Proving Temple's hypothesis for ¹A₁g, ³Eu and ¹Eu in two electrons on charges 3/2, 1, 1, 1 and 1 (centred square, R = 2 bohr)

Two electrons move in the continuum around fixed point charges: X(2), X(3), X(4) and X(5) go round a square, at a distance R from X(1) at its centre, where R = 2. In atomic units Ĥ = h₁ + h₂ + 1/r₁₂, with h = −∇²/2 − (3/2)/r_X(1) − 1/r_X(2) − 1/r_X(3) − 1/r_X(4) − 1/r_X(5). Energies omit the Coulomb energy among the centres, 4·(3/2)/2 + 4·1/2.828 + 2·1/4 ≈ 4.914. The point group is D4h, with X(1) at (0, 0, 0) and X(2) at (2.00, 0, 0) and the others placed by symmetry. In each of the sectors ¹A₁g (totally symmetric), ³Eu (transforming like x) and ¹Eu, the levels are E₀ ≤ E₁ ≤ …, with each multiplet counted once. How much repulsion must a bound on E₁ keep for Temple's inequality to bound E₀?

Bounds are rounded outwards (lower ones and ρ down, upper ones up). Gaps and widths come from the printed numbers, and the gaps are rounded up.

For a normalized ψ of K symmetrized correlated Gaussians, λ = ⟨Ĥ⟩ is an upper bound and r = (Ĥ − λ)ψ is the residual. If λ < ρ ≤ E₁, then (Ĥ − E₀)(Ĥ − ρ) ≥ 0, which gives Temple's E₀ ≥ λ − ‖r‖²/(ρ − λ). Even with half its kinetic energy, h is certified to stay above −4.7. So with T the electrons' kinetic energy and any s > 0, Ĥ + c ≥ (T + s)/2 for c = 9.4 + s/2. Dividing the product by Ĥ + c discounts the residual's short wavelengths, and gives the weighted bound E₀ ≥ λ − μ(ρ + c)/(ρ − λ) for a certified μ ≥ 2⟨r|(T + s)⁻¹|r⟩. Both norms are rounded up far enough to cover the rounding of λ.

The states of h below −0.7 are counted by the eigenvalues above 1 of its Birman–Schwinger kernel. Expanding that in 1425 Sturmians, with a bound on the rest, shows that eigenvalue number 29 is at most 0.981, so there are only 28: 5×a₁g + 5×eu + 2×b₁g + 3×a₂u + 2×b₂g + 2×eg + b₂u + b₁u. Gaussian orbitals |i⟩ approximate those, and eu + a₁g + b₂g + eg more, marked °, allow for correlation. Bounds on their residuals prove h ≥ Σ eᵢ|i⟩⟨i| − 0.7(1 − P), where P projects on all 34. These are the main ones used below, with their radius about the centre of charge, their mean inverse distance from each kind of centre (which shows where they sit) and their e:

orbital | √⟨r²⟩ | ⟨1/r_X(1)⟩ | ⟨1/r_X(2)⟩ | e
1a₁g | 1.13 | 1.50 | 0.51 | −3.1331
1eu | 2.03 | 0.59 | 0.56 | −2.2014
2a₁g | 2.29 | 0.80 | 0.52 | −1.9196
1b₁g | 2.36 | 0.48 | 0.59 | −1.8278
2eu | 3.4 | 0.44 | 0.36 | −1.1670
3eu | 3.3 | 0.36 | 0.40 | −1.0778
4a₁g | 4.2 | 0.40 | 0.29 | −1.0288
4eu | 3.9 | 0.30 | 0.29 | −0.8656
6a₁g° | 2.9 | 1.27 | 0.48 | −0.4807

Without repulsion a configuration has its bare energy, the sum of its e. A state with an electron outside P is only known to lie above −3.1331 − 0.7 = −3.8331, a ceiling on every bound from these orbitals. Bazley's projection restores part of the repulsion: by Cauchy–Schwarz, 1/r₁₂ is at least the operator that is (Q r₁₂ Q)⁻¹ on a set Q of configurations and 0 elsewhere, so that replacement lowers every level. A bound is set either by an eigenvalue of the matrix inside Q or by something left outside. Q starts from the lowest two configurations. Each later step adds the lowest one outside if that holds the bound down, and otherwise the one that gains most at that step. The first few give a certificate: with their bare energies D on a diagonal and a rounded matrix M ≥ Q r₁₂ Q, completing squares in D + M⁻¹ − x leaves as many negative ones as there are eigenvalues below x. That is done with the exact M⁻¹ and shown rounded, without terms under 0.0005, and rounding M and x can leave it a little below the table's row for the same configurations. The conclusions use each table's last row, and not these short certificates. Each table also shows how far below λ the two bounds on E₀ fall with that ρ, rounded up.

¹A₁g has 6·7/2 (a₁g⊗a₁g) + 6·7/2 (eu⊗eu) + 2·3/2 (b₁g⊗b₁g) + 3·4/2 (a₂u⊗a₂u) + 3·4/2 (b₂g⊗b₂g) + 3·4/2 (eg⊗eg) + 1·2/2 (b₂u⊗b₂u) + 1·2/2 (b₁u⊗b₁u) = 65 configurations. With K = 128 (110 s), λ = −5.4491058, ‖r‖² = 0.0318, s = 2, c = 10.4 and μ = 3.43×10⁻⁶.

added to Q | its bare energy | ρ set by | ρ | ρ − λ | Temple gap | weighted gap
nothing |  | 1a₁g 2a₁g | −5.053 | 0.3961058 | 0.0803 | 0.0000464
(1a₁g)² | −3.1331 − 3.1331 = −6.2662 | 1a₁g 2a₁g | −5.053 | 0.3961058 | 0.0803 | 0.0000464
1a₁g 2a₁g | −3.1331 − 1.9196 = −5.0527 | Q's matrix | −4.547 | 0.9021058 | 0.0353 | 0.0000223
1a₁g 4a₁g | −3.1331 − 1.0288 = −4.1619 | Q's matrix | −4.531 | 0.9181058 | 0.0347 | 0.0000220
1a₁g 6a₁g° | −3.1331 − 0.4807 = −3.6138 | Q's matrix | −4.519 | 0.9301058 | 0.0342 | 0.0000217
(2a₁g)² | −1.9196 − 1.9196 = −3.8392 | Q's matrix | −4.511 | 0.9381058 | 0.0339 | 0.0000216
(1eu)² | −2.2014 − 2.2014 = −4.4028 | Q's matrix | −4.508 | 0.9411058 | 0.0338 | 0.0000215
all 65 |  | Q's matrix | −4.492 | 0.9571058 | 0.0333 | 0.0000212

Dropping the repulsion already gives ρ > λ. For the first three, with x = −4.532:

rows of M | rows of M⁻¹, to four decimals | diagonal of D + M⁻¹ − x
1.434  −0.513  −0.108 | 0.7667  0.1840  0.0466 | −0.9675
−0.513  2.286  −0.585 | 0.1840  0.4982  0.0763 | −0.0225
−0.108  −0.585  4.083 | 0.0466  0.0763  0.2571 | 0.6272

The quadratic form is about −0.968(v₁ − 0.190v₂ − 0.048v₃)² + 0.629(v₃ + 0.135v₂)² + 0.0010v₂². Outside Q nothing is below (1eu)² at −4.4028, so E₁ ≥ −4.532, against the table's −4.531.

³Eu has 6·6 (a₁g⊗eu) + 6·2 (eu⊗b₁g) + 6·3 (eu⊗b₂g) + 3·3 (a₂u⊗eg) + 3·1 (eg⊗b₂u) + 3·1 (eg⊗b₁u) = 81 configurations. With K = 128 (61 s), λ = −4.869635, ‖r‖² = 0.0440, s = 2, c = 10.4 and μ = 1.48×10⁻⁵.

added to Q | its bare energy | ρ set by | ρ | ρ − λ | Temple gap | weighted gap
nothing |  | 1a₁g 2eu | −4.301 | 0.568635 | 0.0774 | 0.000159
1a₁g 1eu | −3.1331 − 2.2014 = −5.3345 | 1a₁g 2eu | −4.301 | 0.568635 | 0.0774 | 0.000159
1a₁g 2eu | −3.1331 − 1.1670 = −4.3001 | 1a₁g 3eu | −4.211 | 0.658635 | 0.0669 | 0.000140
1a₁g 3eu | −3.1331 − 1.0778 = −4.2109 | 1eu 2a₁g | −4.121 | 0.748635 | 0.0588 | 0.000125
1eu 2a₁g | −2.2014 − 1.9196 = −4.1210 | 1eu 1b₁g | −4.030 | 0.839635 | 0.0525 | 0.000113
1eu 1b₁g | −2.2014 − 1.8278 = −4.0292 | 1a₁g 4eu | −3.999 | 0.870635 | 0.0506 | 0.000109
1a₁g 4eu | −3.1331 − 0.8656 = −3.9987 | Q's matrix | −3.997 | 0.872635 | 0.0505 | 0.000109
all 81 |  | Q's matrix | −3.982 | 0.887635 | 0.0496 | 0.000108

Dropping the repulsion already gives ρ > λ. For the first three, with x = −3.998:

rows of M | rows of M⁻¹, to four decimals | diagonal of D + M⁻¹ − x
2.37  −0.44  0.05 | 0.4325  0.0565  −0.0013 | −0.9040
−0.44  3.36  −0.31 | 0.0565  0.3076  0.0283 | 0.0055
0.05  −0.31  3.27 | −0.0013  0.0283  0.3085 | 0.0956

The quadratic form is about −0.904(v₁ − 0.063v₂ + 0.001v₃)² + 0.0956(v₃ + 0.295v₂)² + 0.0007v₂². Outside Q nothing is below 1eu 2a₁g at −4.1210, so E₁ ≥ −4.121.

¹Eu has 6·6 (a₁g⊗eu) + 6·2 (eu⊗b₁g) + 6·3 (eu⊗b₂g) + 3·3 (a₂u⊗eg) + 3·1 (eg⊗b₂u) + 3·1 (eg⊗b₁u) = 81 configurations. With K = 128 (61 s), λ = −4.757702, ‖r‖² = 0.0615, s = 2, c = 10.4 and μ = 2.29×10⁻⁵.

added to Q | its bare energy | ρ set by | ρ | ρ − λ | Temple gap | weighted gap
nothing |  | 1a₁g 2eu | −4.301 | 0.456702 | 0.135 | 0.000306
1a₁g 1eu | −3.1331 − 2.2014 = −5.3345 | 1a₁g 2eu | −4.301 | 0.456702 | 0.135 | 0.000306
1a₁g 2eu | −3.1331 − 1.1670 = −4.3001 | 1a₁g 3eu | −4.211 | 0.546702 | 0.113 | 0.000260
1a₁g 3eu | −3.1331 − 1.0778 = −4.2109 | 1eu 2a₁g | −4.121 | 0.636702 | 0.0966 | 0.000226
1eu 2a₁g | −2.2014 − 1.9196 = −4.1210 | 1eu 1b₁g | −4.030 | 0.727702 | 0.0846 | 0.000201
1eu 1b₁g | −2.2014 − 1.8278 = −4.0292 | 1a₁g 4eu | −3.999 | 0.758702 | 0.0811 | 0.000194
1a₁g 4eu | −3.1331 − 0.8656 = −3.9987 | Q's matrix | −3.980 | 0.777702 | 0.0791 | 0.000190
all 81 |  | Q's matrix | −3.963 | 0.794702 | 0.0774 | 0.000186

Dropping the repulsion already gives ρ > λ. For the first three, with x = −3.98:

rows of M | rows of M⁻¹, to four decimals | diagonal of D + M⁻¹ − x
1.967  −0.577  0.031 | 0.5360  0.0943  0.0041 | −0.8185
−0.577  3.292  −0.319 | 0.0943  0.3233  0.0308 | 0.0032
0.031  −0.319  3.258 | 0.0041  0.0308  0.3099 | 0.0790

The quadratic form is about −0.819(v₁ − 0.115v₂ − 0.005v₃)² + 0.0790(v₃ + 0.395v₂)² + 0.0017v₂². Outside Q nothing is below 1eu 2a₁g at −4.1210, so E₁ ≥ −4.121.

Below, E₀ is enclosed by λ and the smallest gap. Separate Ritz calculations bound E₁ from above. The width of E₀'s enclosure is given relative to the ionization energy (the ion's ground energy, from a separate trial function, less this level's upper bound: −3.132 + 5.449 = 2.317 for ¹A₁g, −3.132 + 4.869 = 1.737 for ³Eu, −3.132 + 4.757 = 1.625 for ¹Eu).

sector | leading configurations of E₀ → E₁ (uncertified) | E₀ | width | E₁ | E₁ − E₀
¹A₁g | (1a₁g)² (92%) → 1a₁g 2a₁g (82%) | [−5.4491270, −5.4491058] | 0.00091% | [−4.492, −4.430] | [0.957, 1.020]
³Eu | 1a₁g 1eu (98%) → 1a₁g 2eu (83%) | [−4.869743, −4.869635] | 0.0062% | [−3.982, −3.965] | [0.887, 0.905]
¹Eu | 1a₁g 1eu (95%) → 1a₁g 2eu (65%) | [−4.757888, −4.757702] | 0.011% | [−3.963, −3.933] | [0.794, 0.825]

The second Ritz value of ψ's Gaussians, −4.423 in ¹A₁g, −3.948 in ³Eu and −3.914 in ¹Eu, is above E₁ and would be a false ρ. The lowest triplet is ³Eu, as the same methods give ³A₁g ≥ −4.6194, ³B₁g ≥ −4.5396, ³A₂u ≥ −4.4484 and at least −4.1496 in every other sector.